Foreseeing from small pieces where a 2-RDM bound needs help: 8 electrons in 7 orbitals of uracil with its C4–H10 bond stretched to 1.25 Å

Uracil (C₄H₄N₂O₂, SMILES O=c1cc[nH]c(=O)[nH]1, with its heavy atoms numbered from the left), with its C4–H10 bond stretched from 1.08 to 1.25 Å. Bond lengths in Å: C3–C4 1.34; C4–N5 1.36. We keep 8 electrons in 7 localized RHF/6-31G orbitals, and freeze the other 50. Filled in the mean field: 1 = σ(C4–N5), 2 = σ(C4–H10), 3 = p(N5), 4 = π(C3–C4). Empty: 5 = π*(C3–C4), 6 = σ*(C4–H10), 7 = σ*(C4–N5).

H = Σ h_pq E_pq + ½ Σ (pq|rs)(E_pq E_rs − δ_qr E_ps), where E_pq = a_p†a_q + b_p†b_q, and a and b annihilate up and down electrons. Our bounds are for this finite model, defined by these rounded integrals, with h_pq = h_qp, (pq|rs) = (qp|rs) = (rs|pq) and all others zero. Repulsion integrals under 15 were replaced by their mean field. All energies are in millihartree.
h11 = −4308, h22 = −3333, h33 = −3230, h44 = −2741, h55 = −2752, h66 = −2603, h77 = −3118, h12 = −116, h16 = −54, h17 = −9, h26 = −465, h27 = −121, h34 = −218, h35 = −24, h45 = 471, h67 = −1
(11|11) = 785, (11|22) = 391, (11|33) = 547, (11|44) = 337, (11|55) = 429, (11|66) = 393, (11|77) = 706, (22|22) = 643, (22|33) = 274, (22|44) = 331, (22|55) = 400, (22|66) = 612, (22|77) = 423, (33|33) = 585, (33|44) = 256, (33|55) = 323, (33|66) = 271, (33|77) = 511, (44|44) = 440, (44|55) = 437, (44|66) = 326, (44|77) = 358, (55|55) = 485, (55|66) = 395, (55|77) = 455, (66|66) = 629, (66|77) = 427, (77|77) = 696
(13|13) = 54, (15|15) = 17, (16|16) = 15, (17|17) = 168, (25|25) = 28, (26|26) = 163, (27|27) = 22, (35|35) = 43, (37|37) = 24, (45|45) = 122, (56|56) = 20, (57|57) = 28, (67|67) = 24
(11|17) = −56, (11|26) = 104, (11|27) = 36, (11|34) = 37, (11|35) = 34, (11|45) = −102, (22|12) = 17, (22|16) = 27, (22|17) = 80, (22|26) = 16, (22|34) = 32, (22|35) = −36, (22|45) = −101, (33|17) = −117, (33|26) = 49, (33|27) = 25, (33|35) = 89, (33|45) = −54, (44|17) = 58, (44|26) = 71, (44|35) = −45, (44|45) = 25, (44|67) = −19, (55|17) = 65, (55|26) = 101, (55|34) = 19, (55|35) = −39, (55|45) = −31, (66|16) = 23, (66|17) = 83, (66|34) = 31, (66|35) = −35, (66|45) = −98, (77|17) = −21, (77|26) = 119, (77|27) = 24, (77|34) = 35, (77|35) = 23, (77|45) = −108
(13|37) = −25, (13|57) = −26, (14|57) = −15, (15|57) = 17, (16|67) = 15, (17|26) = 39, (17|35) = −63, (17|45) = −31, (24|25) = −19, (24|56) = −15, (25|56) = 22, (26|45) = −38, (27|67) = 20, (34|45) = −30, (47|57) = −16

We want to raise a lower bound on the energy E of the lowest singlet. In a large molecule, trying every condition would be too slow. Can small pieces of it, as in the method of increments, tell us which to add? The variational 2-RDM (two-electron reduced density matrix) lower bound, or bootstrap, is a semidefinite program. Its unknowns are the one- and two-body moments (expectation values), and it minimizes ⟨H⟩ under conditions that the true state meets. The moments that it finds, the minimizer, need not be those of any state. They can be taken real, and averaged over spin rotations and the changes of orbitals' signs that leave H unchanged. We start with the sum rules ⟨N⟩ = 8, ⟨E_pq N⟩ = 8⟨E_pq⟩ and ⟨S²⟩ = 0, and with ⟨O†O⟩ ≥ 0 for every O that removes two electrons (the P condition), adds two (Q) or moves one (G). At each step we try several further conditions, and keep the cheapest that gains at least half as much as the best.

For orbital 1, say, α1 = a1†a1, β1 = b1†b1, α1′ = 1 − α1, n1 = E11, m1 = 2 − n1, S1 is its spin, and z1, s1 and d1 project on zero, single and double occupation. A configuration lists the number of electrons in each orbital. The upper bound comes from a truncated configuration-interaction (CI) trial state, here multireference CISD (up to two electrons moved from 2222000 or 2220200), at −16400.220. Its main configurations, with their weights rounded down, are 2222000 95.1%, 2220200 2.2%, 2022020 1.1%, 0222002 0.40%, 1212101 0.37%, 2121110 0.19%. We build several such states with the help of full CI, which is affordable here, and pick one with a small error. Full CI also guides the search, by showing how much is left to gain. Numbers are computed in floating point unless they are called proved. Proved bounds are rounded outwards. Unproved energies and gains can be off by 1 in their last digit, as we round them so that they add up. Working uses the printed numbers, an expectation value given without working uses the unrounded moments, and a 0 may be a small number rounded.

We group each empty orbital with the filled one with which it has the largest exchange integral (pq|pq), which gives {1,7}, {2,6}, {3} and {4,5}. A piece is a few of these groups, with the other orbitals frozen at their mean-field occupations. P, Q and G are exact for two electrons or two holes, so the error starts with pairs of groups. We compare them with the lowest singlet of each such piece that has two to four empty orbitals.
piece | filled orbitals | largest integral that excites both | gap
{1,2,6,7} | σ(C4–N5) and σ(C4–H10) | (17|26) = 39 | 0.535
{1,4,5,7} | σ(C4–N5) and π(C3–C4) | (17|45) = −31 | 0.586
{2,4,5,6} | σ(C4–H10) and π(C3–C4) | (26|45) = −38 | 1.369
If these errors simply added, the whole bound's would be 2.490.

Step 1. P, Q and G give −16404.769, which leaves a gap of 4.549. We show a few of the moments, rounded, in units of 10⁻⁵. We mostly pick ones that differ a lot from the trial state's, or that a test below depends on.
moment | meaning | trial state | minimizer
z2 | σ(C4–H10) empty | 1245 | 1491
m1n7 | holes in σ(C4–N5) times electrons in σ*(C4–N5) | 2189 | 2672
m3n7 | holes in p(N5) times electrons in σ*(C4–N5) | 440 | 703
m4n6 | holes in π(C3–C4) times electrons in σ*(C4–H10) | 343 | 1383
n5n6 | electrons in π*(C3–C4) times electrons in σ*(C4–H10) | 347 | 1538
S2·S6 | spin correlation of σ(C4–H10) and σ*(C4–H10) | −199 | −171
E62² | a pair from σ(C4–H10) to σ*(C4–H10) | −21696 | −22756
Against the trial state, the minimizer changes the terms of H that move no electrons by +8.42. Among the others, it saves most on moving a pair from σ(C4–H10) to σ*(C4–H10) (−1.73), then two electrons from σ(C4–N5) and p(N5) to π*(C3–C4) and σ*(C4–N5) (−1.47), then a pair from σ(C4–N5) to σ*(C4–N5) (−1.18).
With K = n5 + n6 + n7 electrons excited, ⟨K(K − 1)⟩/⟨K⟩ would be 1 for double excitations alone. It is 1.03 in the trial state and 1.46 in the minimizer, whose excitations come in larger bunches.

To find the numbered tests, we scan thousands of simple inequalities at the minimizer, and pick a few that it breaks, favouring short ones with a large estimated gain.

(1) An odd number of electrons in σ(C4–N5), p(N5) and σ*(C4–N5) leaves a net spin. With Y = m1 + m3 − n7 − 1 and T = S1 + S3 + S7, Y + 2Tz is odd, so its square is at least 1, and averaging over rotations gives 3Y² + 4T² ≥ 3.
⟨Y²⟩ = ⟨1 − m1 − m3 + 3 n7 + 2 z1 + 2 z3 + 2 d7 + 2 m1m3 − 2 m1n7 − 2 m3n7⟩ = 100000 − 1621 − 879 + 3(1650) + 2(530) + 2(199) + 2(556) + 2(477) − 2(2672) − 2(703) = 99224
⟨T²⟩ = ⟨¾ s1 + ¾ s3 + ¾ s7 + 2 S1·S3 + 2 S1·S7 + 2 S3·S7⟩ = ¾(562) + ¾(481) + ¾(538) + 2(5) + 2(−403) + 2(−8) ≈ 374
⟨3Y² + 4T² − 3⟩ = 3(99224) + 4(374) − 300000 = −832, which is impossible. The trial state gives 216.

(2) The spin of σ*(C4–H10) can couple to σ(C4–H10) only while that holds one electron, and S2·S6 is −¾ in a singlet and ¼ in a triplet. So S2·S6 ≥ −¾ s2.
⟨¾ s2 + S2·S6⟩ = ¾(178) + (−171) = −37.5, which is impossible. The trial state gives 20.9.

Erdahl's T1 condition is ⟨O†O + OO†⟩ ≥ 0 for any sum O of products of three annihilators. The three-body terms cancel. T2 is like T1, but for products of a creator followed by two annihilators. Braces limit O to some orbitals. Doublet or quartet limits O to that spin. We can ask that a few orbitals have a positive reduced density matrix, with only the electron numbers and spins that the other orbitals can complete. Its higher moments are new unknowns, shared with any other condition on those orbitals.
A condition's cost is its number of Lagrange multipliers: one for an equation or inequality, and r(r + 1)/2 for each spin block with r rows, which makes 3724 for P, Q and G. Its gain is the rise in the bound when we add it and solve again. Its gain in its piece is defined in the same way, for the piece made of its own orbitals, with the conditions kept so far that lie there.
condition | cost | gain in its piece | gain
T1 on {1,2,6,7} | 220 | 0.514 | 0.557
T1 on {1,4,5,7} | 220 | 0.559 | 0.135
quartet T2 on {2,4,5,6} | 300 | 1.281 | 0.944
density matrix of {1,2,6,7} | 902 | 0.535 | 0.967
density matrix of {1,4,5,7} | 902 | 0.586 | 0.584
density matrix of {2,4,5,6} | 902 | 1.369 | 1.253
We keep quartet T2 on {2,4,5,6}, and the gap falls to 3.605.

Step 2. The unit is now 10⁻⁴.
moment | meaning | trial state | minimizer
m1n7 | holes in σ(C4–N5) times electrons in σ*(C4–N5) | 219 | 268
m2n7 | holes in σ(C4–H10) times electrons in σ*(C4–N5) | 11 | 84
m3n7 | holes in p(N5) times electrons in σ*(C4–N5) | 44 | 74
n6n7 | electrons in σ*(C4–H10) times electrons in σ*(C4–N5) | 8 | 98
E51E73 | electrons from σ(C4–N5) to π*(C3–C4) and from p(N5) to σ*(C4–N5) | −563 | −679
⟨K(K − 1)⟩/⟨K⟩ is 1.39, against 1.03 in the trial state.

The negative eigenvalues of the whole T1 matrix, over spin orbitals, add up to −646 in those units, with most weight on products of the orbitals 127 (9%), 246 (7%), 126 (6%) and 256 (6%). Those of T2 add up to −3208, led by 6†17 (3%), 5†17 (3%), 1†45 (3%) and 7†26 (2%).

(3) An odd number of electrons in σ(C4–N5), p(N5) and σ*(C4–N5) leaves a net spin. With Y = m1 + m3 − n7 − 1 and T = S1 − S3 + S7, Y + 2Tz is odd, so 3Y² + 4T² ≥ 3.
⟨Y²⟩ = ⟨1 − m1 − m3 + 3 n7 + 2 z1 + 2 z3 + 2 d7 + 2 m1m3 − 2 m1n7 − 2 m3n7⟩ = 10000 − 163 − 90 + 3(167) + 2(54) + 2(20) + 2(56) + 2(47) − 2(268) − 2(74) = 9918
⟨T²⟩ = ⟨¾ s1 + ¾ s3 + ¾ s7 − 2 S1·S3 + 2 S1·S7 − 2 S3·S7⟩ = ¾(55) + ¾(51) + ¾(55) − 2(0) + 2(−39) − 2(1) ≈ 41
⟨3Y² + 4T² − 3⟩ = 3(9918) + 4(41) − 30000 = −82, which is impossible. The trial state gives 22.2.

(4) This tests the amplitude for moving a pair from σ(C4–N5) to σ(C4–H10) with the T1 operators u = a1b1a7, v = a2b2a7 and w = a3b3a7, writing (u,v) for ⟨u†v + vu†⟩.
(u,u) = ⟨α1β1α7 + α1′β1′α7′⟩ = ⟨½ n7 + z1 − ½ m1n7⟩ = ½(167) + 54 − ½(268) = 3.5
(v,v) = ⟨α2β2α7 + α2′β2′α7′⟩ = ⟨½ n7 + z2 − ½ m2n7⟩ = ½(167) + 139 − ½(84) = 180.5
(w,w) = ⟨α3β3α7 + α3′β3′α7′⟩ = ⟨½ n7 + z3 − ½ m3n7⟩ = ½(167) + 20 − ½(74) = 66.5
(u,v) = ⟨a2†b2†b1a1⟩ = ⟨½ E21²⟩ = ½(83) = 41.5
(u,w) = ⟨a3†b3†b1a1⟩ = ⟨½ E31²⟩ = ½(42) = 21
(v,w) = ⟨a3†b3†b2a2⟩ = ⟨½ E32²⟩ = ½(16) = 8
For O = 5u − v − w, (O,O) = 25(3.5) + 180.5 + 66.5 − 10(41.5) − 10(21) + 2(8) = −274.5, which is impossible. The trial state gives 115.

T2′ extends T2 by letting each of its two squares add its own single annihilators, on any of the same orbitals, to O.
condition | cost | gain in its piece | gain
quartet T2 on {1,2,6,7} | 300 | 0.514 | 0.471
quartet T2 on {1,4,5,7} | 300 | 0.559 | 0.223
density matrix of {1,4,5,7} | 902 | 0.586 | 0.474
density matrix of {2,4,5,6} | 902 | 0.088 | 0.309
T1 on {1,2,4,5,6,7} | 2695 | 1.158 | 0.886
T2′ on {1,2,6,7} | 2928 | 0.535 | 0.563
T2′ on {2,4,5,6} | 2928 | 0.087 | 0.124
We keep quartet T2 on {1,2,6,7}, and the gap falls to 3.134.

Step 3.
moment | meaning | trial state | minimizer
m1n7 | holes in σ(C4–N5) times electrons in σ*(C4–N5) | 219 | 258
m2m3 | holes in σ(C4–H10) times holes in p(N5) | 1 | 42
m3n7 | holes in p(N5) times electrons in σ*(C4–N5) | 44 | 75
n5n7 | electrons in π*(C3–C4) times electrons in σ*(C4–N5) | 50 | 105
E62² | a pair from σ(C4–H10) to σ*(C4–H10) | −2170 | −2251
⟨K(K − 1)⟩/⟨K⟩ is 1.28, against 1.03 in the trial state.

(5) This tests the spins and occupations of σ(C4–N5), p(N5) and σ*(C4–N5) with the T1 operators u = a1a3b7 and v = b1a3a7.
(u,u) = ⟨α1α3β7 + α1′α3′β7′⟩ = ⟨½ n7 + ¼ m1m3 − ¼ m1n7 − ¼ m3n7 + ⅓ S1·S3 − ⅓ S1·S7 − ⅓ S3·S7⟩ = ½(164) + ¼(46) − ¼(258) − ¼(75) + ⅓(0) − ⅓(−40) − ⅓(1) = 23.25
(v,v) = ⟨β1α3α7 + β1′α3′α7′⟩ = ⟨½ n7 + ¼ m1m3 − ¼ m1n7 − ¼ m3n7 − ⅓ S1·S3 − ⅓ S1·S7 + ⅓ S3·S7⟩ = ½(164) + ¼(46) − ¼(258) − ¼(75) − ⅓(0) − ⅓(−40) + ⅓(1) ≈ 23.9
(u,v) = ⟨−a1†b7†b1a7⟩ = ⟨⅔ S1·S7⟩ = ⅔(−40) ≈ −26.7
For O = u + v, (O,O) = 23.25 + 23.9 + 2(−26.7) = −6.25, which is impossible. The trial state gives 1.8.

From here on, if no candidate gains much, we also try T2′ on one or two pieces of three groups, which we pick by an estimate on the whole molecule.
condition | cost | gain in its piece | gain
density matrix of {1,4,5,7} | 902 | 0.586 | 0.505
quartet T2 on {2,3,4,5,6} | 1275 | 0.022 | 0.341
T1 on {1,2,4,5,6,7} | 2695 | 0.676 | 0.485
quartet T2 on {1,2,4,5,6,7} | 4095 | 0.602 | 0.665
We keep the density matrix of {1,4,5,7}, and the gap falls to 2.629.

Step 4. The unit is now 10⁻⁵.
moment | meaning | trial state | minimizer
m2n6 | holes in σ(C4–H10) times electrons in σ*(C4–H10) | 5135 | 5677
m4n6 | holes in π(C3–C4) times electrons in σ*(C4–H10) | 343 | 815
n5n6 | electrons in π*(C3–C4) times electrons in σ*(C4–H10) | 347 | 930
S3·S6 | spin correlation of p(N5) and σ*(C4–H10) | 0 | −98
E62² | a pair from σ(C4–H10) to σ*(C4–H10) | −21696 | −22541
Against the trial state, the minimizer changes the terms of H that move no electrons by +6.25. Among the others, it saves most on moving a pair from σ(C4–H10) to σ*(C4–H10) (−1.38), then two electrons from σ(C4–N5) and p(N5) to π*(C3–C4) and σ*(C4–N5) (−1.33), then a pair from σ(C4–N5) to σ*(C4–N5) (−0.90).
⟨K(K − 1)⟩/⟨K⟩ is 1.27, against 1.03 in the trial state.

The negative eigenvalues of T1 add up to −2654, led by 246 (12%), 357 (9%), 456 (9%) and 256 (9%). Those of T2 add up to −15421, led by 5†26 (4%), 4†35 (3%), 2†45 (3%) and 3†26 (3%).

(6) This tests the amplitude for moving an electron from σ*(C4–H10) to σ*(C4–N5) with the T1 operators u = a2a4a6 and v = a2a4a7.
(u,u) = ⟨α2α4α6 + α2′α4′α6′⟩ = ⟨½ n6 + ¼ m2m4 − ¼ m2n6 − ¼ m4n6 + ⅓ S2·S4 + ⅓ S2·S6 + ⅓ S4·S6⟩ = ½(3046) + ¼(667) − ¼(5677) − ¼(815) + ⅓(−87) + ⅓(−205) + ⅓(52) = −13.25, which is already impossible
(v,v) = ⟨α2α4α7 + α2′α4′α7′⟩ = ⟨½ n7 + ¼ m2m4 − ¼ m2n7 − ¼ m4n7 + ⅓ S2·S4 + ⅓ S2·S7 + ⅓ S4·S7⟩ = ½(1637) + ¼(667) − ¼(494) − ¼(325) + ⅓(−87) + ⅓(−11) + ⅓(10) ≈ 751
(u,v) = ⟨a7†a6 − a7†a6α2′ − a7†a6α4′⟩ = ⟨½ E76 − ⅙ E76m2 − ⅙ E76m4 − ⅙ E72E26 − ⅙ E74E46⟩ = ½(81) − ⅙(131) − ⅙(−357) − ⅙(78) − ⅙(−127) ≈ 86
For O = 13u − v, (O,O) = 169(−13.25) + 751 − 26(86) ≈ −3724, which is impossible. The trial state gives 2113.

condition | cost | gain in its piece | gain
T1 on {2,4,5,6} | 220 | 0.000 | 0.101
T1 on {1,2,3,6,7} | 875 | 0.004 | 0.092
T1 on {1,3,4,5,7} | 875 | 0.072 | 0.072
T2′ on {1,2,6,7} | 2928 | 0.021 | 0.076
quartet T2 on {1,2,4,5,6,7} | 4095 | 0.193 | 0.263
T2′ on {2,3,4,5,6} | 10455 | 0.135 | 0.479
We keep quartet T2 on {1,2,4,5,6,7}, and the gap falls to 2.366.

Step 5. The unit is now 10⁻⁴.
moment | meaning | trial state | minimizer
m2m3 | holes in σ(C4–H10) times holes in p(N5) | 1 | 38
m2n6 | holes in σ(C4–H10) times electrons in σ*(C4–H10) | 514 | 560
m3n5 | holes in p(N5) times electrons in π*(C3–C4) | 82 | 130
E62² | a pair from σ(C4–H10) to σ*(C4–H10) | −2170 | −2246
E71E53 | electrons from σ(C4–N5) to σ*(C4–N5) and from p(N5) to π*(C3–C4) | 1198 | 1301
⟨K(K − 1)⟩/⟨K⟩ is 1.19, against 1.03 in the trial state.

(7) An odd number of electrons in σ(C4–H10), p(N5) and σ*(C4–H10) leaves a net spin. With Y = m2 − m3 − n6 + 1 and T = S2 + S3 + S6, Y + 2Tz is odd, so 3Y² + 4T² ≥ 3.
⟨Y²⟩ = ⟨1 + 3 m2 − m3 − n6 + 2 z2 + 2 z3 + 2 d6 − 2 m2m3 − 2 m2n6 + 2 m3n6⟩ = 10000 + 3(301) − 87 − 298 + 2(134) + 2(16) + 2(132) − 2(38) − 2(560) + 2(21) = 9928
⟨T²⟩ = ⟨¾ s2 + ¾ s3 + ¾ s6 + 2 S2·S3 + 2 S2·S6 + 2 S3·S6⟩ = ¾(32) + ¾(55) + ¾(35) + 2(−2) + 2(−20) + 2(−6) = 35.5
⟨3Y² + 4T² − 3⟩ = 3(9928) + 4(35.5) − 30000 = −74, which is impossible. The trial state gives 99.

condition | cost | gain in its piece | gain
T1 on {2,4,5,6} | 220 | 0.000 | 0.067
T1 on {2,3,4,5,6} | 875 | 0.009 | 0.123
T2′ on {1,2,3,6,7} | 10455 | 0.035 | 0.178
T2′ on {1,3,4,5,7} | 10455 | 0.212 | 0.308
T2′ on {2,3,4,5,6} | 10455 | 0.135 | 0.356
T2′ on {1,2,4,5,6,7} | 30201 | 0.405 | 0.583
We keep T2′ on {2,3,4,5,6}, and the gap falls to 2.010.

Step 6.
moment | meaning | trial state | minimizer
m3 | holes in p(N5) | 66 | 84
n5 | electrons in π*(C3–C4) | 564 | 592
m2n7 | holes in σ(C4–H10) times electrons in σ*(C4–N5) | 11 | 37
E62² | a pair from σ(C4–H10) to σ*(C4–H10) | −2170 | −2246
E71E53 | electrons from σ(C4–N5) to σ*(C4–N5) and from p(N5) to π*(C3–C4) | 1198 | 1291

The negative eigenvalues of T1 add up to −68, led by 256 (15%), 367 (7%), 226 (6%) and 357 (6%). Those of T2 add up to −339, led by 5†17 (4%), 5†26 (3%), 6†26 (3%) and 2†37 (3%).

condition | cost | gain in its piece | gain
T1 on {1,2,3,6,7} | 875 | 0.004 | 0.025
T1 on {1,3,4,5,7} | 875 | 0.072 | 0.003
T1 on {1,2,4,5,6,7} | 2695 | 0.082 | 0.126
T2′ on {1,2,6,7} | 2928 | 0.021 | 0.033
T2′ on {1,4,5,7} | 2928 | 0.000 | 0.000
T2′ on {2,4,5,6} | 2928 | 0.087 | 0.000
T2′ on {1,2,4,5,6,7} | 30201 | 0.405 | 0.347
We keep T2′ on {1,2,4,5,6,7}, and the gap falls to 1.663.

At four of the six steps, a condition with the largest gain in its piece also gained most in the whole. These six additions cost 46253. Leaving out each addition in turn would lose 0.000, 0.000, 0.054, 0.000, 0.120 and 0.347. So quartet T2 on {1,2,4,5,6,7}, for one, could now be dropped. For comparison, P, Q and G would leave 1.927 with all of T1 at a cost of 6958, or 1.091 with all of T2′ at a cost of 74781.

For the conditions that we kept, the Lagrange multipliers write H as a constant plus terms with nonnegative expectation values (a sum-of-squares certificate, too long to print). Rounding them and the trial state, checking in exact arithmetic and rounding the result outwards proves −16401.884 ≤ E ≤ −16400.220.
Evaluating the certificate in the trial state shows where the remaining gap is, rounded so as to add up: 0.077 in P, 0.192 in Q, 0.943 in G, 0.057 in the density matrix of {1,4,5,7}, 0.014 in quartet T2 on {1,2,4,5,6,7}, 0.045 in T2′ on {2,3,4,5,6} and 0.335 in T2′ on {1,2,4,5,6,7}. The other conditions have under 0.001 each. Full CI gives −16401.182, so 0.962 of the gap is the trial state's own error.